The sixth light-hole miniband of a GaAs/AlGaAs superlattice with ten layers in 35.7 nm

At zero in-plane momentum, a light hole's envelope u(z) has H = −(d/dz) p (d/dz) + V, with p = (38.1/m) meV nm² for a relative mass m. These model layers repeat without end:

layer | material | d (nm) | V (meV) | m
1 | Al0.4Ga0.6As | 1 | 200 | 0.13
2 | GaAs | 6 | 0 | 0.09
3 | Al0.4Ga0.6As | 3 | 200 | 0.13
4 | GaAs | 4 | 0 | 0.09
5 | Al0.4Ga0.6As | 1.5 | 200 | 0.13
6 | GaAs | 5 | 0 | 0.09
7 | Al0.4Ga0.6As | 1.2 | 200 | 0.13
8 | GaAs | 6 | 0 | 0.09
9 | Al0.4Ga0.6As | 3 | 200 | 0.13
10 | GaAs | 5 | 0 | 0.09

Enclose miniband 6 for all Bloch vectors, in meV.

All bounds are rounded outwards (lower ones down, upper ones up). Widths, gaps and percentages come from the printed bounds.

A free (Neumann) cut lets u jump, so it can only lower the levels. A hard (Dirichlet) one forces u = 0, and can only raise them. Neither leaves any dependence on the Bloch vector. Cutting all ten interfaces leaves boxes with levels V + p(jπ/d)², from j = 0 if free and j = 1 if hard. Here p ≈ 293.1, 423.3, 293.1, 423.3, 293.1, 423.3, 293.1, 423.3, 293.1, 423.3 and pπ²/d² ≈ 2893, 116.1, 321.4, 261.1, 1286, 167.1, 2009, 116.1, 321.4, 167.1. Rounded outwards, the free levels start 0, 0, 0, 0, 0, 116, 116 and the hard ones 117, 117, 168, 168, 262, 465, 465.

Cutting through the middles of layers 1, 3, 5, 7 and 9 leaves five wells.

between layers | lowest free levels ≥ | lowest hard levels ≤
1 and 3 | 30.9, 146.2, 338.7 | 63.2, 255.7
3 and 5 | 53.2, 227.4 | 102.4, 419.2
5 and 7 | 33.9, 178.4 | 92.0, 375.1
7 and 9 | 32.6, 147.2 | 61.4, 248.9, 563.1
9 and 1 | 37.8, 181.2 | 82.3, 334.0

Sorted, these put miniband 6 in [146.2, 248.9] and miniband 7 above 147.2, which doesn't separate them.

Each level is certified by a count. A layer's solution with end values u and w gives ⟨H − E⟩ = a(u² + w²) − 2buw, where q = √(|E − V|/p), a = pq cot qd and b = pq/sin qd (hyperbolic if E < V). Adding these forms gives an exact Schur complement, a cyclic matrix in which neighbouring interfaces couple by −b (the last by +b if u is antiperiodic). So the levels below E number Σ ⌊qd/π⌋, over layers with E > V, plus that matrix's negative pivots (Wittrick–Williams).

By Floquet theory the bottom of miniband 6 is the sixth antiperiodic level. At E = 164.7, with p and q unrounded in the later columns:

layer | E − V | q | qd | a | b
1 | −35.3 | 0.3471 | 0.347 | 304.750 | 287.275
2 | 164.7 | 0.6237 | 3.742 | 385.248 | −467.053
3 | −35.3 | 0.3471 | 1.041 | 130.679 | 82.045
4 | 164.7 | 0.6237 | 2.495 | −349.789 | 438.264
5 | −35.3 | 0.3471 | 0.521 | 212.724 | 186.831
6 | 164.7 | 0.6237 | 3.119 | −11539.438 | 11542.458
7 | −35.3 | 0.3471 | 0.416 | 258.190 | 237.311
8 | 164.7 | 0.6237 | 3.742 | 385.248 | −467.053
9 | −35.3 | 0.3471 | 1.041 | 130.679 | 82.045
10 | 164.7 | 0.6237 | 3.119 | −11539.438 | 11542.458

From the interface before layer 1, the diagonal is −11234.688, 689.998, 515.927, −219.110, −137.065, −11326.714, −11281.248, 643.438, 515.927, −11408.759 and the corner entry 11542.458. These rounded entries have pivots −11235, 697, 203, −252, 624, −11383, 423, 510, 88.5, 0.60, of the same signs as the exact ones, so the count is 2 + 3 = 5 and the bottom is above 164.7.

The top of miniband 6 is the sixth periodic level. At E = 170.2:

layer | E − V | q | qd | a | b
1 | −29.8 | 0.3189 | 0.319 | 302.94 | 288.17
2 | 170.2 | 0.6341 | 3.804 | 343.84 | −436.21
3 | −29.8 | 0.3189 | 0.957 | 125.82 | 84.24
4 | 170.2 | 0.6341 | 2.536 | −387.92 | 471.74
5 | −29.8 | 0.3189 | 0.478 | 210.06 | 188.13
6 | 170.2 | 0.6341 | 3.170 | 9328.35 | −9332.21
7 | −29.8 | 0.3189 | 0.383 | 256.04 | 238.37
8 | 170.2 | 0.6341 | 3.804 | 343.84 | −436.21
9 | −29.8 | 0.3189 | 0.957 | 125.82 | 84.24
10 | 170.2 | 0.6341 | 3.170 | 9328.35 | −9332.21

From the interface before layer 1, the diagonal is 9631.29, 646.78, 469.66, −262.10, −177.86, 9538.41, 9584.39, 599.88, 469.66, 9454.17 and the corner entry 9332.21. These rounded entries have pivots 9631, 638, 171, −303, 555, 9475, 393, 455, 51.6, −0.98, of the same signs as the exact ones, so the count is 4 + 2 = 6 and the top is below 170.2.

Bisecting on the same count gives the levels for each choice of cut:

cut at | bottom ≥ | top ≤ | excess over the last row's width | time
every interface | 116 | 465 | 6327% | –
every barrier | 146.2 | 248.9 | 1791% | 0.7 s
middle of layer 1 only | 158.2 | 175.8 | 224% | 90 ms on average
middle of layer 2 only | 85.6 | 175.6 | 1557% | –
middle of layer 3 only | 161.1 | 171.5 | 92% | –
middle of layer 4 only | 90.9 | 178.7 | 1517% | –
middle of layer 5 only | 162.47 | 170.45 | 47% | –
middle of layer 6 only | 91.3 | 177.3 | 1484% | –
middle of layer 7 only | 155.7 | 172.7 | 213% | –
middle of layer 8 only | 89.0 | 175.0 | 1484% | –
middle of layer 9 only | 164.1 | 177.7 | 150% | –
middle of layer 10 only | 85.8 | 170.9 | 1467% | –
no cut | 164.72 | 170.15 | – | 78 ms

The free cut in layer 7 loses about 9.0 at the bottom. Adding γu² just after it and subtracting γu² just before it changes nothing in the uncut crystal, but makes the bound 162.14 at γ = 53, 164.69 at γ = 110 and 143.30 at γ = 210 meV nm. These γ are chosen from the uncut crystal's edge state, as about half, once and twice its p(du/dz)/u ≈ 105 there.

With no cut, the bottom is also at most 164.73 and the top at least 170.14, so the width lies in [5.41, 5.43]. Miniband 5 ends in [85.61, 85.62], so the gap below lies in [79.10, 79.12]. Miniband 7 starts in [178.68, 178.69], so the gap above lies in [8.53, 8.55].